Testing twelve moments of four fermion modes

The c are fermion operators, and n = c†c. Does any state have these means?
  (a) ⟨n₁⟩ = 0.5, ⟨n₂⟩ = 0.7, ⟨n₁n₂⟩ = 0, ⟨n₁n₃⟩ = 0.05, ⟨n₁n₄⟩ = 0.45, ⟨n₂n₃⟩ = 0.45, ⟨n₂n₄⟩ = 0.05, ⟨c†₁c₂⟩ = 0.4, ⟨n₁c†₃c₄⟩ = 0.25, ⟨n₂c†₃c₄⟩ = −0.05, ⟨n₄c†₁c₂⟩ = 0.15, ⟨c†₁c†₄c₃c₂⟩ = 0.45
  (b) ⟨n₁⟩ = 0.3, ⟨n₂⟩ = 0.7, ⟨n₁n₂⟩ = 0.05, ⟨n₁n₃⟩ = 0.05, ⟨n₁n₄⟩ = 0.2, ⟨n₂n₃⟩ = 0.2, ⟨n₂n₄⟩ = 0.45, ⟨c†₁c₂⟩ = −0.4, ⟨n₁c†₃c₄⟩ = −0.2, ⟨n₂c†₃c₄⟩ = −0.2, ⟨n₄c†₁c₂⟩ = −0.5, ⟨c†₁c†₄c₃c₂⟩ = 0.2
  (c) ⟨n₁⟩ = 0.5, ⟨n₂⟩ = 0.2, ⟨n₁n₂⟩ = 0.1, ⟨n₁n₃⟩ = 0, ⟨n₁n₄⟩ = 0.4, ⟨n₂n₃⟩ = 0.1, ⟨n₂n₄⟩ = 0.1, ⟨c†₁c₂⟩ = 0, ⟨n₁c†₃c₄⟩ = −0.2, ⟨n₂c†₃c₄⟩ = 0, ⟨n₄c†₁c₂⟩ = 0, ⟨c†₁c†₄c₃c₂⟩ = −0.2
  (d) ⟨n₁⟩ = 0.88, ⟨n₂⟩ = 0.34, ⟨n₁n₂⟩ = 0.26, ⟨n₁n₃⟩ = 0.16, ⟨n₁n₄⟩ = 0.36, ⟨n₂n₃⟩ = 0.14, ⟨n₂n₄⟩ = 0.04, ⟨c†₁c₂⟩ = 0.04, ⟨n₁c†₃c₄⟩ = −0.24, ⟨n₂c†₃c₄⟩ = 0.14, ⟨n₄c†₁c₂⟩ = −0.18, ⟨c†₁c†₄c₃c₂⟩ = −0.08

(a) For A = x₁·c†₁c₃c₂ + x₂·c†₁c₄c₂ + x₃·c†₂c₄c₁ + x₄·n₂c₄ with real x, every state has ⟨A†A + AA†⟩ = xᵀMx ≥ 0 (the T2 condition). Here Mᵢⱼ is the real part of ⟨Oᵢ†Oⱼ + OⱼOᵢ†⟩, for the operators O in A. The given means are real, so the adjoint of each operator has the same mean:
  M₁₁ = ⟨n₁⟩ − ⟨n₁n₂⟩ − ⟨n₁n₃⟩ + ⟨n₂n₃⟩; M₁₂ = −⟨n₁c†₃c₄⟩ + ⟨n₂c†₃c₄⟩; M₁₃ = 0; M₁₄ = ⟨c†₁c†₄c₃c₂⟩
  M₂₂ = ⟨n₁⟩ − ⟨n₁n₂⟩ − ⟨n₁n₄⟩ + ⟨n₂n₄⟩; M₂₃ = 0; M₂₄ = −⟨c†₁c₂⟩ + ⟨n₄c†₁c₂⟩
  M₃₃ = ⟨n₂⟩ − ⟨n₁n₂⟩ + ⟨n₁n₄⟩ − ⟨n₂n₄⟩; M₃₄ = −⟨n₄c†₁c₂⟩
  M₄₄ = ⟨n₂⟩
With the given numbers, M = [[0.9, −0.3, 0, 0.45], [−0.3, 0.1, 0, −0.25], [0, 0, 1.1, −0.15], [0.45, −0.25, −0.15, 0.7]]. No principal 2 × 2 minor is negative. Completing squares,
  20xᵀMx = (1/22)(22x₃ − 3x₄)² + (1/2)(−6x₁ + 2x₂ − 5x₄)² + (3/11)(−11x₁ + 2x₄)² − 33x₁².

The squared forms are independent, so a negative coefficient makes xᵀMx negative for some x, and no state has these means. For example, A = n₂c₄ + c†₁c₃c₂ + 4c†₁c₄c₂ demands 17⟨n₁⟩ + ⟨n₂⟩ − 8⟨c†₁c₂⟩ − 17⟨n₁n₂⟩ − ⟨n₁n₃⟩ − 16⟨n₁n₄⟩ + ⟨n₂n₃⟩ + 16⟨n₂n₄⟩ − 8⟨n₁c†₃c₄⟩ + 8⟨n₂c†₃c₄⟩ + 8⟨n₄c†₁c₂⟩ + 2⟨c†₁c†₄c₃c₂⟩ ≥ 0, but 17·0.5 + 0.7 − 8·0.4 − 0.05 − 16·0.45 + 0.45 + 16·0.05 − 8·0.25 + 8·(−0.05) + 8·0.15 + 2·0.45 = −0.3.

(b) With the given numbers, M = [[0.4, 0, 0, 0.2], [0, 0.5, 0, −0.1], [0, 0, 0.4, 0.5], [0.2, −0.1, 0.5, 0.7]]. Completing squares,
  10xᵀMx = (2x₁ + x₄)² + (1/4)(4x₃ + 5x₄)² + (1/5)(5x₂ − x₄)² − (9/20)x₄².

No state has these means: A = −3n₂c₄ + c†₁c₃c₂ − c†₁c₄c₂ + 4c†₂c₄c₁ demands 2⟨n₁⟩ + 25⟨n₂⟩ − 6⟨c†₁c₂⟩ − 18⟨n₁n₂⟩ − ⟨n₁n₃⟩ + 15⟨n₁n₄⟩ + ⟨n₂n₃⟩ − 15⟨n₂n₄⟩ + 2⟨n₁c†₃c₄⟩ − 2⟨n₂c†₃c₄⟩ + 30⟨n₄c†₁c₂⟩ − 6⟨c†₁c†₄c₃c₂⟩ ≥ 0, but 2·0.3 + 25·0.7 − 6·(−0.4) − 18·0.05 − 0.05 + 15·0.2 + 0.2 − 15·0.45 + 2·(−0.2) − 2·(−0.2) + 30·(−0.5) − 6·0.2 = −0.2.

(c) With the given numbers, M = [[0.5, 0.2, 0, −0.2], [0.2, 0.1, 0, 0], [0, 0, 0.4, 0], [−0.2, 0, 0, 0.2]]. Completing squares,
  10xᵀMx = 4x₃² + (2x₁ + x₂)² + (x₁ − 2x₄)² − 2x₄².

No state has these means: A = n₂c₄ + c†₁c₃c₂ − 2c†₁c₄c₂ demands 5⟨n₁⟩ + ⟨n₂⟩ + 4⟨c†₁c₂⟩ − 5⟨n₁n₂⟩ − ⟨n₁n₃⟩ − 4⟨n₁n₄⟩ + ⟨n₂n₃⟩ + 4⟨n₂n₄⟩ + 4⟨n₁c†₃c₄⟩ − 4⟨n₂c†₃c₄⟩ − 4⟨n₄c†₁c₂⟩ + 2⟨c†₁c†₄c₃c₂⟩ ≥ 0, but 5·0.5 + 0.2 − 5·0.1 − 4·0.4 + 0.1 + 4·0.1 + 4·(−0.2) + 2·(−0.2) = −0.1.

(d) With the given numbers, M = [[0.6, 0.38, 0, −0.08], [0.38, 0.3, 0, −0.22], [0, 0, 0.4, 0.18], [−0.08, −0.22, 0.18, 0.34]]. Completing squares,
  50xᵀMx = (1/20)(20x₃ + 9x₄)² + (1/15)(19x₁ + 15x₂ − 11x₄)² + (1/1335)(89x₁ + 149x₄)² − (20909/1780)x₄².

No state has these means: A = −n₂c₄ + c†₁c₃c₂ − 2c†₁c₄c₂ demands 5⟨n₁⟩ + ⟨n₂⟩ − 4⟨c†₁c₂⟩ − 5⟨n₁n₂⟩ − ⟨n₁n₃⟩ − 4⟨n₁n₄⟩ + ⟨n₂n₃⟩ + 4⟨n₂n₄⟩ + 4⟨n₁c†₃c₄⟩ − 4⟨n₂c†₃c₄⟩ + 4⟨n₄c†₁c₂⟩ − 2⟨c†₁c†₄c₃c₂⟩ ≥ 0, but 5·0.88 + 0.34 − 4·0.04 − 5·0.26 − 0.16 − 4·0.36 + 0.14 + 4·0.04 + 4·(−0.24) − 4·0.14 + 4·(−0.18) − 2·(−0.08) = −0.1.